One electron on the bare nuclei of C₃H₂FNO₂ (SMILES C#CC(F)[N+](=O)[O-])

The 9 nuclei of C₃H₂FNO₂ are fixed by this idealized Z-matrix, in bohr and degrees:
C1
C2 C1 2.25
C3 C2 2.75 C1 180
F4 C3 2.6 C2 109
N5 C3 2.85 C2 114 F4 −115
O6 N5 2.35 C3 117 C2 −115
O7 N5 2.35 C3 118 C2 65
H8 C1 2 C2 180
H9 C3 2.05 C2 112 F4 120
One nonrelativistic electron in ℝ³ has H = −½Δ − Σ Zᵢ/rᵢ in atomic units. We enclose the deepest levels of this ion, C₃H₂FNO₂⁵¹⁺.

Bounds are rounded outwards (lower ones down, upper ones up). Percentages come from the printed numbers.

Near a nucleus Z, the other 8 attract by Φ + U₁ + U₂ + …, where the multipole Uₗ has the angular mean square (Mₗrˡ)²/(2l+1), so M₁ is the field. Its 1s level should be near e = −Z²/2 − Φ. Distances are shown rounded, but all sums use them unrounded.
F4: Φ = 6/6.34 + 6/4.36 + 6/2.6 + 7/4.28 + 8/6.13 + 8/5.02 + 1/8.22 + 1/3.79 ≈ 9.551, so e ≈ −50.051. The fields, 0.89 from C3, 0.38 from N5, 0.32 from O7, 0.32 from C2 and 4 more, combine to M₁ = 1.98; M₂ = 0.444 and M₃ = 0.129.
N5: Φ = 6/6.69 + 6/4.70 + 6/2.85 + 9/4.28 + 2×8/2.35 + 1/8.56 + 1/4.03 ≈ 13.556, so e ≈ −38.056. The fields, 1.4 from O6, 1.4 from O7, 0.74 from C3, 0.49 from F4 and 4 more, combine to M₁ = 0.303; M₂ = 0.833 and M₃ = 0.503.
O6: Φ = 6/8.29 + 6/6.36 + 6/4.44 + 9/6.13 + 7/2.35 + 8/4.17 + 1/10.1 + 1/4.62 ≈ 9.699, so e ≈ −41.699. The fields, 1.3 from N5, 0.46 from O7, 0.30 from C3, 0.24 from F4 and 4 more, combine to M₁ = 2.36; M₂ = 0.689 and M₃ = 0.245.
O7: Φ = 6/7.28 + 6/5.65 + 6/4.46 + 9/5.02 + 7/2.35 + 8/4.17 + 1/8.96 + 1/6.12 ≈ 10.196, so e ≈ −42.196. The fields, 1.3 from N5, 0.46 from O6, 0.36 from F4, 0.30 from C3 and 4 more, combine to M₁ = 2.34; M₂ = 0.650 and M₃ = 0.236.

Cutting space into disjoint balls and their exterior, with Neumann conditions, lowers every level. For a nucleus alone in a ball of radius d, the slopes of hydrogen's regular s and p solutions at Zd give floors, in units of Z²: F (d = 1.1) has its first two levels above −0.501×81 and −0.142×81; O (d = 0.7) has its first two levels above −0.503×64 and −0.181×64; N (d = 0.8) has its first two levels above −0.503×49 and −0.181×49; C (d = 0.7) has no level under −0.522×36; H (d = 0.6) has no level under −2.557. In C3's ball the others attract by at most Σ Z/(distance − 0.7) ≈ 6/4.3 + 6/2.05 + 9/1.9 + 7/2.15 + 8/3.74 + 8/3.76 + 1/6.3 + 1/1.35, which rounds up to 17.5. The exterior's potential is harmonic, so it is lowest on some ball's surface. For each ball, here are that attraction, the floors under its first two levels, and the floor under the potential on its surface.
ball | others | first | second | surface
C1 | 11.3 | −30.1 | – | −19.9
C2 | 14.7 | −33.5 | – | −23.3
C3 | 17.5 | −36.3 | – | −26.1
F4 | 13.4 | −54.0 | −25.0 | −21.6
N5 | 18.9 | −43.6 | −27.8 | −27.7
O6 | 12.1 | −44.3 | −23.7 | −23.6
O7 | 12.7 | −44.9 | −24.3 | −24.2
H9 (the worst H) | 15.5 | −18.1 | – | −17.2
So at most 4 levels lie under ρ = −36.3, set by C3's first level, and the ground energy is at least −54, against −1352 for the united atom. The balls tried give no ρ a full hartree above the 1s levels of C, so those aren't enclosed.

With that count, Temple's lower bound lies about σ²/(−36.3 − e) under the energy of a trial function with variance σ². A plain 1s has σ² ≈ M₁²/Z² + 9M₂²/2Z⁴ + 45M₃²/Z⁶. The factor 1 + Σ Uₗ(1/(lZ²) + r/((l+1)Z)), over l ≤ L, cancels those multipoles and gains about 9M₁²/4Z⁴ + 15M₂²/2Z⁶ + 525M₃²/8Z⁸.
F4: σ² ≈ 1.98²/81 + 0.444²/1458 + 0.129²/11810 ≈ 0.049, and with every remainder bounded it is at most 0.049, costing 0.049/13.8 = 0.0036. Polarizing gains 0.0013 + 2.8×10⁻⁶ + 2.5×10⁻⁸, and leaves σ² ≤ 0.00021, 1.6×10⁻⁵, 1.4×10⁻⁵ for L = 1, 2, 3.
N5: σ² ≈ 0.303²/49 + 0.833²/534 + 0.503²/2614 ≈ 0.0033, and with every remainder bounded it is at most 0.0034, costing 0.0034/1.76 = 0.0019. Polarizing gains 8.6×10⁻⁵ + 4.4×10⁻⁵ + 2.9×10⁻⁶, and leaves σ² ≤ 0.0015, 0.00011, 5.6×10⁻⁶ for L = 1, 2, 3.
O6: σ² ≈ 2.36²/64 + 0.689²/910 + 0.245²/5825 ≈ 0.088, and with every remainder bounded it is at most 0.088, costing 0.088/5.40 = 0.016. Polarizing gains 0.0031 + 1.4×10⁻⁵ + 2.3×10⁻⁷, and leaves σ² ≤ 0.00086, 9.1×10⁻⁵, 7.5×10⁻⁵ for L = 1, 2, 3.
O7: σ² ≈ 2.34²/64 + 0.650²/910 + 0.236²/5825 ≈ 0.086, and with every remainder bounded it is at most 0.087, costing 0.087/5.90 = 0.015. Polarizing gains 0.0030 + 1.2×10⁻⁵ + 2.2×10⁻⁷, and leaves σ² ≤ 0.00077, 8.7×10⁻⁵, 7.2×10⁻⁵ for L = 1, 2, 3.

Lehmann's method treats the 4 functions together: if (H−λ)(H−ρ) is negative on the span of m of them, m levels lie between λ and ρ. Terms between sites are bounded by Cauchy–Schwarz. This and Ritz's upper bounds take 0.4 s of interval arithmetic. The table has each level's enclosure without polarization, its widths before rounding as L grows, and the best enclosure.
level | near | L=0 | widths at L=1, 2, 3 | best | width/Φ
1 | F4 | [−50.0545, −50.0508] | 1×10⁻⁵, 1×10⁻⁶, 9×10⁻⁷ | [−50.0522268, −50.0522258] | 1×10⁻⁵%
2 | O7 | [−42.211, −42.195] | 0.0001, 1×10⁻⁵, 1×10⁻⁵ | [−42.19873, −42.19871] | 0.0002%
3 | O6 | [−41.716, −41.698] | 0.0002, 2×10⁻⁵, 1×10⁻⁵ | [−41.70191, −41.70189] | 0.0002%
4 | N5 | [−38.0576, −38.0556] | 0.0008, 6×10⁻⁵, 3×10⁻⁶ | [−38.055820, −38.055816] | 3×10⁻⁵%

The O levels spread over at least 0.496, from O7 up to O6. To more digits O6's e is in [−41.6988237, −41.6988236], so level 3 lies between 0.00306 and 0.00309 below it. The balls' −54 was 7.9% too low.